The Neumann gap of a polyomino of 18 squares

· · · · · · A ·
B C · · D · E F
G H I J K L M ·
N O P Q · · · ·
· R · · · · · ·

With ∂ψ/∂n = 0 on the boundary of these 18 unit squares, the continuum −∇² has λ₁ = 0. Bound λ₂. Does the Payne–Weinberger bound for convex regions survive?

Bounds are rounded outwards (lower ones down, upper ones up). Widths and ratios come from the printed bounds.

Let m be the mean of ψ on a square. Over adjacent pairs, Σ(m − m′)² ≤ ∫|∇ψ|², and the variance within the squares is at most ∫|∇ψ|²/π². Adding the variances between and within them gives 1/λ₂ ≤ 1/a + 1/π², where a is the gap of the squares' graph Laplacian.

Dropping BG, GN, HO and IP leaves a tree. Join every pair of squares by its path. By Cauchy–Schwarz, 18/a is at most the largest total length of the paths through one link.

link | smaller side | sizes | each side's summed distances to it | total length
JK | ADEFKLM | 7, 11 | 15, 27 | 7×11 + 11×15 + 7×27 = 431
KL | AEFLM | 5, 13 | 9, 39 | 5×13 + 13×9 + 5×39 = 377
JQ | NOPQR | 5, 13 | 9, 35 | 5×13 + 13×9 + 5×35 = 357
IJ | BCGHI | 5, 13 | 8, 36 | 5×13 + 13×8 + 5×36 = 349
LM | AEFM | 4, 14 | 5, 52 | 4×14 + 14×5 + 4×52 = 334
PQ | NOPR | 4, 14 | 5, 48 | 4×14 + 14×5 + 4×48 = 318
HI | BCGH | 4, 14 | 4, 49 | 4×14 + 14×4 + 4×49 = 308
EM | AEF | 3, 15 | 2, 66 | 3×15 + 15×2 + 3×66 = 273
OP | NOR | 3, 15 | 2, 62 | 3×15 + 15×2 + 3×62 = 261
CH | BC | 2, 16 | 1, 64 | 2×16 + 16×1 + 2×64 = 176
AE | A | 1, 17 | 0, 82 | 17 + 82 = 99
EF | F | 1, 17 | 0, 82 | 17 + 82 = 99
BC | B | 1, 17 | 0, 80 | 17 + 80 = 97
NO | N | 1, 17 | 0, 78 | 17 + 78 = 95
OR | R | 1, 17 | 0, 78 | 17 + 78 = 95
GH | G | 1, 17 | 0, 66 | 17 + 66 = 83
DK | D | 1, 17 | 0, 52 | 17 + 52 = 69

So a ≥ 18/431 and λ₂ ≥ 0.0415. The full Laplacian has the diagonal (1, 2, 2, 1, 3, 1, 3, 4, 3, 3, 3, 2, 2, 2, 4, 3, 2, 1). With 0.0699 taken off it, the pivots are 0.930, 1.93, 1.41, 0.930, 1.85, 0.391, 2.22, 2.38, 2.51, 2.53, 1.46, 1.25, −0.155, 1.29, 2.11, 1.68, 0.887, 0.00073. Only M's is negative, so a > 0.0699 and λ₂ ≥ 0.0694. From above, try a bilinear ψ with these corner values:

  ·   ·   ·   ·   ·   ·  23  23   ·
−13 −12 −12   ·   5   4  22  22  22
−12 −12 −10  −5   2   7  17  20  22
−12 −12  −9  −6  −1   9  15  18   ·
−12 −11 −10  −6  −5   ·   ·   ·   ·
  · −11 −11   ·   ·   ·   ·   ·   ·

Summed from A to R, ∫|∇ψ|² = (6 + 4 + 16 + 60 + 96 + 16 + 0 + 40 + 100 + 244 + 364 + 400 + 78 + 4 + 28 + 76 + 94 + 4)/6 = 815/3, ∫ψ² = (18228 + 5404 + 4768 + 750 + 14808 + 16648 + 5184 + 4180 + 2074 + 346 + 826 + 5380 + 11064 + 4972 + 3982 + 2200 + 772 + 4162)/36 = 26437/9 and ∫ψ = 3/4. Without its mean, ψ gives λ₂ ≤ 0.0925. On triangles of diameter h, Crouzeix–Raviart elements with Liu's correction, and conforming linear ones, give these lower and upper bounds:

h | edges | lower | upper | width/upper | time
1 | 123 | 0.0749 | 0.0940 | 20% | 7 ms
1/2 | 462 | 0.0800 | 0.0879 | 9.0% | 10 ms
1/4 | 1788 | 0.0823 | 0.0854 | 3.6% | 30 ms
1/8 | 7032 | 0.0832 | 0.0845 | 1.5% | 0.3 s (also bounding λ₃ to λ₆)

The farthest corners are 8 apart across and 3 in height. For a convex region, Payne and Weinberger would give λ₂ ≥ π²/73 = 0.135. Here that is false: it is 1.60 times the upper bound 0.0845, and the bilinear trial state already refutes it.